How much do the electrons of Pd³⁸⁺ repel?

Pd³⁸⁺ (oxygen-like palladium) has 8 electrons and a fixed nucleus, with H = Σᵢ(−½∇ᵢ² − 46/rᵢ) + W (continuum, nonrelativistic, atomic units), where W sums 1/rᵢⱼ over 28 pairs. Bound ⟨W⟩ and ⟨Σ1/rᵢ⟩ in an exact ground state, of energy E.

Bounds are rounded outwards (lower ones down, upper ones up). The gap and percentages come from the printed numbers.

The Hartree–Fock determinant 1s² 2s² 2p⁴ ³P gives E ≤ −3450.2. So for any number t, a lower bound L on H + tW gives, in the ground state, t⟨W⟩ ≥ L − E ≥ L + 3450.2. Smearing the 8 electrons to Gaussians of width s lowers their repulsion, and their difference from a screening charge (charges q shaped like exp(−r²/a²)) has a positive Coulomb energy. Dropping that square gives Onsager's inequality W ≥ Σᵢu(rᵢ) − D, with u(r) = maxₛ[Σq erf(r/√(a² + s²))/r − 1/(√(2π)s)] and D = ΣΣqq′/√(π(a² + a′²)). That leaves independent electrons, whose lowest levels we add up. At t = 0, (q, a) = (1.5, 0.032), (2.87, 0.08), (3.61, 0.15) gives D ≤ 268.78 (the unrounded sum of self-energies near 28.1, 41.1, 34.7 and cross terms near 56.4, 39.8, 68.8). At a few radii, with one term for each Gaussian and the smeared electron's self-energy last, adding the terms as rounded:

r | best s | u(r) | screened charge 46 − ru
0.02 | 0.025 | 39 + 38 + 27 − 16 = 88 | 44.2
0.05 | 0.034 | 26.1 + 33.5 + 25.6 − 11.7 = 73.5 | 42.3
0.1 | 0.055 | 14.6 + 24.5 + 22.5 − 7.3 = 54.3 | 40.6
0.2 | 0.10 | 7.4 + 14.0 + 15.9 − 4.0 = 33.3 | 39.3

Lower bounds on the filled levels of −½∇² − 46/r + u are 1s² −976.74, 2s² −216.47, 2p⁴ −211.00, so E ≥ −3230.42 − 268.78 ≥ −3499.2. That gap, 49.0 or 1.4% of the upper bound's size, gets divided by t, so t can't be small, while a large t distorts the atom.

The ground state's kinetic energy is |E| (virial theorem), so rescaling it gives the sharper 2|E| − t⟨W⟩ ≤ 2√(|E||L|). As |E| − √(|E||L|) grows with |E| here, 3450.2 may stand for |E|. The table shows both versions.

t | L | ⟨W⟩, plain | ⟨W⟩, rescaled
−1 | −3703.0 | ≤ 253 | ≤ 249
−0.95 | −3692.7 | ≤ 256 | ≤ 251
−0.7 | −3640.8 | ≤ 273 | ≤ 269
−0.5 | −3599.8 | ≤ 300 | ≤ 297
−0.2 | −3539.1 | ≤ 445 | ≤ 442
0.7 | −3362.9 | ≥ 124 | ≥ 125
1.5 | −3213.7 | ≥ 157 | ≥ 160
2 | −3124.1 | ≥ 163 | ≥ 167
3 | −2953.6 | ≥ 165 | ≥ 171
5 | −2649.7 | ≥ 160 | ≥ 170
7 | −2415.0 | ≥ 147 | ≥ 161

At t = −1, the repulsion is gone, and L = −46²(2/2 + 6/8). Hence ⟨W⟩ ≤ 2(3450.2 − √(3450.2 × 3703.0))/(−1) ≤ 249.

At t = 3, with u and D multiplied by 4, (q, a) = (1.54, 0.034), (2.77, 0.093), (3.68, 0.19) gives 4D ≤ 901.17 (the unrounded sum of self-energies near 111, 132, 114 and cross terms near 194, 133, 217) and, per electron, the lower bounds 1s² −773.58, 2s² −94.87, 2p⁴ −78.86, so H + tW ≥ −2052.34 − 901.17 ≥ −2953.6. Hence ⟨W⟩ ≥ 2(3450.2 − √(3450.2 × 2953.6))/3 ≥ 171.

So 171 ≤ ⟨W⟩ ≤ 249, around the determinant's 245. The width is 32% of that value and 1.6 times the energy gap, and rescaling removed 11% of the plain interval. The virial theorem also gives 46⟨Σ1/rᵢ⟩ = ⟨W⟩ + 2|E|, so ⟨Σ1/rᵢ⟩ is between (171 + 6900.4)/46 ≥ 153.7 and (249 + 6998.4)/46 ≤ 157.6. The determinant has 2 × 45.55 + 2 × 10.73 + 4 × 10.69 ≈ 155.3, subshell by subshell. The ratio of repulsion to nuclear attraction, ⟨W⟩/(⟨W⟩ + 2|E|), lies between 0.023 and 0.035.